Two protons and four neutrons in the 0d5/2 shell with a repulsion in J = 4 pairs alone: bounds on the lowest I = 0, T = 1 level

Two protons and four neutrons occupy one j = 5/2 orbit, a finite basis of 12 states. In MeV,
H = n₄,
where n_J counts the pairs of angular momentum J = 0, …, 5 (isospin 1 for even J, 0 for odd). The lowest level thus has as few J = 4 pairs as its quantum numbers permit. Bound E, the lowest of the two levels with total spin I = 0 and isospin T = 1.

After allowing for any numerical error, bounds are rounded outwards (lower ones down, upper ones up). Gaps and percentages come from the printed numbers.

⟨H⟩ depends only on the mean n_J ≥ 0, so minimizing it under any conditions that every state obeys bounds E from below. There are 6·5/2 = 15 pairs, so E ≥ 15·0 = 0. Written as a sum over pairs, T² fixes Y = n₀ + n₂ + n₄ at T(T + 1)/2 + 3·6·4/8 = 10. Likewise I² fixes X = 2 n₁ + 6 n₂ + 12 n₃ + 20 n₄ + 30 n₅ at I(I + 1) + 6·4·j(j + 1) = 210. These sum rules still give 0.00, at n₂ = 10 and n₅ = 5.

The square of the rank-k multipole operator (k = 2, …, 5) can't be negative. Recoupled into pairs, it is G_k = 6 + 2 Σ R_k(J) n_J ≥ 0, with R_k(J) = −6(−1)^J{5/2 5/2 J; 5/2 5/2 k} (a 6j symbol). The isovector one (k ≥ 1) is G′_k = 18 + 2 (Σ_(J even) − 3 Σ_(J odd)) R_k(J) n_J ≥ 0. The SO(5) quasi-spin Casimir gives n₀ = [(6 − v)(12 − v)/4 + t(t + 1) − 2]/6 at seniority v and reduced isospin t. State counting allows (v, t) = (0, 0) and (4, 0), with n₀ = 8/3 and 1/3, so 1/3 ≤ n₀ ≤ 8/3.

Of these 11 inequalities the minimum violates four. Each step imposes the violated one that raises the bound most. Bounds come from the unrounded minima.
1. G′₁ = 18 − (70 n₀ − 186 n₁ + 46 n₂ − 66 n₃ − 10 n₄ + 150 n₅)/35 is −116/7 there. Imposing G′₁ ≥ 0 gives E ≥ 2.58, at n₂ = 415/56, n₃ = 145/72, n₄ = 145/56 and n₅ = 215/72. In its place, G₅ (which was −1.1) would give 0.81, G₄ (which was −3.8) would give 0.49 and n₀ ≥ 1/3 would give 0.14.
2. Imposing n₀ ≥ 1/3 gives E ≥ 2.73, at n₀ = 1/3, n₂ ≈ 6.93, n₃ = 145/72, n₄ = 153/56 and n₅ = 215/72. In its place, G₄ (which was −0.31) would give 2.62.
Now all 11 hold. The linear program's multipliers give a certificate, in which no term after the first is negative in this sector. Using Σ n_J = 15,
H = 153/56 + (5/32) G′₁ + (3/7) (n₀ − 1/3) + (23/28) (Y − 10) + (3/56) (X − 210) ≥ 153/56.
Leaving out one group at a time, the linear program falls to 1.87 without the G′_k and to 2.62 without seniority, and can spare the even-rank G_k or the odd-rank G_k.

Trial states in this sector bound E from above. The one of seniority 0, with n_J ≈ 2.67, 0.71, 2.62, 1.67, 4.71, 2.62, gives E ≤ 4.72. One of greatest G₂, with n_J ≈ 2.20, 1.22, 3.52, 0.70, 4.28, 3.08, gives E ≤ 4.28. The best I = 0, T = 1 vector in 29 determinants (20 ms), with n_J ≈ 1.76, 1.41, 4.02, 0.51, 4.22, 3.09, gives E ≤ 4.23. The best vector's excess of 1.50 MeV over 2.73 comes from the certificate's terms (multiplier times value in the unrounded state), led by (5/32)·5.62 for G′₁ (59%) and (3/7)·1.43 for (n₀ − 1/3) (41%).

For O of the form a†a†a† (T1) or a†a†a (T2), the three-body terms of O†O + OO† ≥ 0 cancel, which leaves 25 matrix conditions on the n_J, of size ≤ 6. Another minimum of the linear program violates nine, above all T2 at rank 13/2 and isospin 1/2. That one implies −94 n₀ + 104 n₁ − 76 n₂ + 72 n₃ + 53 n₄ + 36 n₅ ≥ 0, where step 2 has −161, and this cut alone gives 3.66. With all 25, a minimum (uncertified) has n_J ≈ 0.33, 0.59, 5.92, 1.88, 3.75, 2.53.
conditions | E ≥ | gap | time
sum rules | 0.00 | 239% | <1 ms
linear program | 2.73 | 85% | 1 ms
+ T1 | 3.28 | 54% | 20 ms
+ T2 | 3.74 | 28% | 30 ms
Gaps to the upper bound are shares of the 1.77 MeV of binding below 6.00, the mean energy of all T = 1 states. So 3.74 ≤ E ≤ 4.23 MeV, with the lower bound from the T2 row, whose own certificate isn't printed.

Adding ⟨H⟩ ≤ 4.23 and extremizing each n_J encloses its mean in the true lowest state.
J | linear program | + T1, T2
0 | 0.33 to 2.67 | 0.33 to 2.27
1 | 0.00 to 2.01 | 0.34 to 1.52
2 | 3.10 to 6.94 | 3.50 to 5.92
3 | 0.00 to 3.18 | 0.45 to 2.61
4 | 2.73 to 4.23 | 3.74 to 4.23
5 | 1.82 to 3.71 | 2.02 to 3.15